Proving the ground-state spin of a ligand-bridged pair of spin-1 ions, with an extra electron as the hopping varies

The cluster has five orbitals and seven electrons, with model parameters in eV:
- ions A and B: orbitals d₁ and d₂ at ε = −3.8; U = 4, J = 0.6
- ligand L: orbital p at ε = −4; U = 4
Each atom has Σ εᵢnᵢ + U Σ nᵢ↑nᵢ↓, plus Kanamori's (U − 5J/2)nᵢnⱼ − 2J Sᵢ·Sⱼ + J(c†ᵢ↑c†ᵢ↓cⱼ↓cⱼ↑ + h.c.) for each pair of its orbitals. The hopping −t Σσ (c†ᵢσ cⱼσ + h.c.) has t = 1.2 for A(d₁)–L(p) and B(d₁)–L(p).

Let H(λ) be this Hamiltonian with every hopping multiplied by λ. E(S) is the finite model's lowest energy with seven electrons and total spin S. Which spin is lowest at each point of 0.4 ≤ λ ≤ 1.2?

Lower bounds are rounded down, intervals where the spin is proved are rounded inwards, and those that contain a crossing outwards. Percentages come from the printed intervals.

Values on a grid prove nothing in between, but each E is a minimum of functions linear in λ, and so is concave. It therefore lies above the chord through any two lower bounds, between their points, and below the straight line ⟨H(λ)⟩ of any one trial state, whose slope is that state's hopping energy per unit λ. The lower bounds below come from verified Cholesky factorizations (the numbers of multiplets are 40 for S = 1/2 and 10 for S = 3/2; 0.05 s in all), and the lines from the lowest state at each point, rounded upwards.

λ | E(1/2) ≥ | line above E(1/2) | E(3/2) ≥ | line above E(3/2)
0.4 | −11.9245 | −11.6692 − 0.638λ | −11.9465 | −11.6665 − 0.6996λ
0.6 | −12.0880 | −11.487 − 1.0014λ | −12.1130 | −11.541 − 0.9531λ
0.76 | −12.2725 | −11.281 − 1.3043λ | −12.2783 | −11.4373 − 1.1064λ
0.8 | −12.3261 | −11.2226 − 1.3792λ | −12.3232 | −11.4121 − 1.1388λ
1.2 | −13.0147 | −10.5854 − 2.0243λ | −12.8293 | −11.1895 − 1.3664λ

The lines above E(1/2) from λ = 0.8 and 1.2 meet at λ ≈ 0.98775, at a height of −12.5849. The rival chord, under E(3/2), is at −12.5608 there and clears both ends too, so S = 1/2 on that whole interval. Between λ = 0.6 and 0.4, the chord under E(1/2) minus the line −11.541 − 0.9531λ above E(3/2) goes from 0.02486 to −0.00226, which gives S = 3/2 from 0.6 down to 0.417. Between λ = 0.8 and 0.76, the chord under E(3/2) minus the line −11.2226 − 1.3792λ above E(1/2) goes from 0.00276 to −0.007508, which gives S = 1/2 from 0.8 down to 0.7893. The points were chosen one at a time, each near the middle of a long stretch that was still open. Using every interval's chords and the lines from its two ends, they decide this much:

point added | proved | share of the range left open
0.4 and 1.2 | S = 3/2 on (0.4, 0.432); S = 1/2 on (0.999, 1.2) | 71%
0.8 | S = 3/2 on (0.4, 0.471); S = 1/2 on (0.794, 1.2) | 40%
0.6 | S = 3/2 on (0.4, 0.742); S = 1/2 on (0.792, 1.2) | 6.3%
0.76 | S = 3/2 on (0.4, 0.7852); S = 1/2 on (0.7893, 1.2) | 0.51%

The quartet and the doublet cross somewhere in 0.7852 ≤ λ ≤ 0.7893. At λ = 0.8 their lines' slopes are −1.1388 and −1.3792, so raising λ favours the doublet.